A spin-1 Coulomb problem with Weyl spin–orbit coupling, in a Zeeman field

In effective atomic units, H = ½p² + 0.2S·p − 0.05S_z − 1/r, with spin-1 matrices S. Enclose E, the lowest level with J_z = L_z + S_z = 1, in the 3D continuum.

Bounds are rounded outwards (lower ones down, upper ones up), and each ε up to which W ≥ 0 is proved is rounded down. Gaps and percentages come from the printed numbers.

Without the attraction, H₀ has the lowest band ½p² − √((0.2p_x)² + (0.2p_y)² + (0.2p_z − 0.05)²). At its minimum the spin lies along the field, and the energy is E₀ = −0.2²/2 − 0.05 = −0.07.

Absorbing the coupling into a matrix gauge field costs at most (0.04 + 0.04)/2, so the diamagnetic inequality gives E ≥ −0.5 − 0.04 − 0.05 = −0.59. Giving 0.415p² to the attraction puts its lowest level in this sector, n = 1, at −0.5/0.83. Then the band of H₀ − 0.415p² starts at −0.2²/0.34 − 0.05 = −57/340. Together, E ≥ −0.7701. From above, the trial function e^(−λr) with nℓ, m, spin = 1s, 0, +1 has ⟨H⟩ = 0.5λ² − λ − 0.05, and λ = 1 gives E ≤ −0.55.

To prove E ≥ ε, show that H − ε has no negative eigenvalue. For a share t of the kinetic energy, write H − ε = [t(p² + λ²)/2 − 1/r] + W. The bracket is diagonal in the Sturmians, which are Coulomb functions with the common exponent λ and ⟨1/r⟩ = 1, here times i^ℓ. Its entries are tλn − 1, with n = radial nodes + ℓ + 1, so only the first few are negative. If W ≥ 0, then W ≥ WP(PWP)⁻¹PW for any projector P (Aronszajn), and with P on a few Sturmians that leaves a finite matrix. For one function φ, with w = ⟨s, Wφ⟩ on each Sturmian s, the determinant changes sign, so that one negative eigenvalue is lifted, if ⟨φ, Wφ⟩ + Σw²/(tλn − 1) < 0. Sturmians left out of a table have w = 0.

Take t = 0.84, λ = 1 and ε = −0.5971. Then the band of H₀ − 0.42p² starts at −0.2²/0.32 − 0.05 = −0.175. That is at least ε + tλ²/2 = −0.1771, so W ≥ 0. For the single Sturmian φ with nℓ, m, spin = 1s, 0, +1,
  Wφ = [0.16/r + 0.0971 + 0.2S·p − 0.05S_z]φ.
The table has each operator's element between s and φ at λ = 1. By scaling, w is their sum with the weights 0.0971, 0.2 and −0.05, plus 0.16 for s = φ.
s (nℓ, m, spin) | overlap | S·p | S_z | w | tλn − 1 | w²/(tλn − 1)
1s, 0, +1 | 1 | 0 | 1 | 0.20710 | −0.16 | −0.26807
2s, 0, +1 | −√2/2 | 0 | −√2/2 | −0.033305 | 0.68 | 0.00163
2p, 1, 0 | 0 | −√2/2 | 0 | −0.14142 | 0.68 | 0.029411
2p, 0, +1 | 0 | √2/2 | 0 | 0.14142 | 0.68 | 0.029411
The last column and ⟨φ, Wφ⟩ = 0.20710 add up to −5.2e-4 < 0. That lifts the bracket's only negative entry, so E ≥ −0.5971.

A mixture φ = Σ c·s does better, at t = 0.83, λ = 1 and ε = −0.589. Then the band of H₀ − 0.415p² starts at −0.2²/0.34 − 0.05 = −57/340. That covers ε + tλ²/2 = −0.174. With ⟨X⟩ for ⟨s, Xφ⟩ at λ = 1,
  w = ⟨s, Wφ⟩ = 0.17·n·c + 0.089⟨1⟩ + 0.2⟨S·p⟩ − 0.05⟨S_z⟩.
s (nℓ, m, spin) | c | ⟨1⟩ | ⟨S·p⟩ | ⟨S_z⟩ | w | tλn − 1 | w²/(tλn − 1)
1s, 0, +1 | 8 | 8.000 | −1.414 | 8.000 | 1.389 | −0.17 | −11.35
2s, 0, +1 | 0 | −5.657 | 0 | −5.657 | −0.2206 | 0.66 | 0.074
2p, 1, 0 | 1 | 2.000 | −5.657 | 0 | −0.6134 | 0.66 | 0.5701
2p, 0, +1 | −1 | −2.000 | 5.657 | −2.000 | 0.7134 | 0.66 | 0.7711
3s, 0, +1 | 0 | 0 | 0.8165 | 0 | 0.1633 | 1.49 | 0.018
3p, 1, 0 | 0 | −1.000 | 0 | 0 | −0.08900 | 1.49 | 0.0053
3p, 0, +1 | 0 | 1.000 | 0 | 1.000 | 0.03900 | 1.49 | 0.0010
3d, 2, −1 | 0 | 0 | −1.414 | 0 | −0.2828 | 1.49 | 0.054
3d, 1, 0 | 0 | 0 | 1.000 | 0 | 0.2000 | 1.49 | 0.027
3d, 0, +1 | 0 | 0 | −0.5774 | 0 | −0.1155 | 1.49 | 0.0090
Here Σ cw = 9.785 and the last column sums to −9.821. Their total is negative, so E ≥ −0.589.

Now P takes all Sturmians with n ≤ N. The upper bound is Rayleigh–Ritz's in the same shells, with its own λ, and both are checked in interval arithmetic.
N | functions | λ | t | lower | upper | gap/binding | seconds, given λ
1 | 1 | 1 | 0.84 | −0.5968 | −0.550 | 0.090 | 0.009
2 | 4 | 1 | 0.83 | −0.58790 | −0.5863 | 0.0031 | 0.009
3 | 10 | 1 | 0.83 | −0.5875899 | −0.587568 | 4.2e-5 | 0.009
5 | 31 | 1 | 0.83 | −0.5875854767 | −0.5875854734 | 6.4e-9 | 0.01
The binding energy obeys 0.5175854734 ≤ E₀ − E ≤ 0.5175854767, and relative gaps use its lower end. The earlier lower bounds fall short of the best upper one by 0.47% (diamagnetic inequality), 35% (shared kinetic energy), 1.8% (one-function projection) and 0.27% (mixture).

Perturbation theory from −1/2 adds −0.05 at first order, and −0.04 (ℓ = 1) at second order. Its total, −0.59000, is below the best lower bound by 0.47% of the binding energy.

At N = 3 and λ = 1, a small t leaves more Sturmians with tλn < 1, and a large t makes W ≥ 0 fail sooner:
t | 1/(tλ) | W ≥ 0 is proved up to ε = | lower
0.08 | 12.5 | −0.1118 | none found
0.2 | 5.00 | −0.1750 | none found
0.5 | 2.00 | −0.3400 | −0.587623
0.83 | 1.20 | −0.5827 | −0.5875899
0.91 | 1.10 | −0.7273 | −0.728

The best Ritz function's moments (uncertified), with the first trial's in brackets, are ⟨1/r⟩ ≈ 1.00 (1.00), ⟨r⟩ ≈ 1.49 (1.50), ⟨S·p⟩ ≈ −0.370 (0) and ⟨S_z⟩ ≈ 0.970 (1.00). The weights of ℓ = 0, 1 and 2 are 0.9356, 0.0632 and 0.0012.

Other levels, bounded the same way:
sector | level | lower | upper | level − E ≥ | ≤
J_z = 0 | 1 | −0.53962 | −0.53961 | 0.04796 | 0.04798
J_z = 2 | 1 | −0.21694 | −0.21693 | 0.37064 | 0.37066
J_z = −1 | 1 | −0.49132 | −0.49131 | 0.09626 | 0.09628

The sector's lowest level of H + gS_z is concave in g, and its slope is the mean ⟨S_z⟩. So the chords between lower bounds at ±g and E ≤ −0.5875854734 enclose that mean.
g | lower at g | lower at −g | mean ≥ | ≤
0.01 | −0.5778908108 | −0.5972916612 | 0.9694 | 0.9707
0.002 | −0.5856455988 | −0.5895258152 | 0.96993 | 0.97018
0.0002 | −0.5873914681 | −0.5877794900 | 0.970026 | 0.970083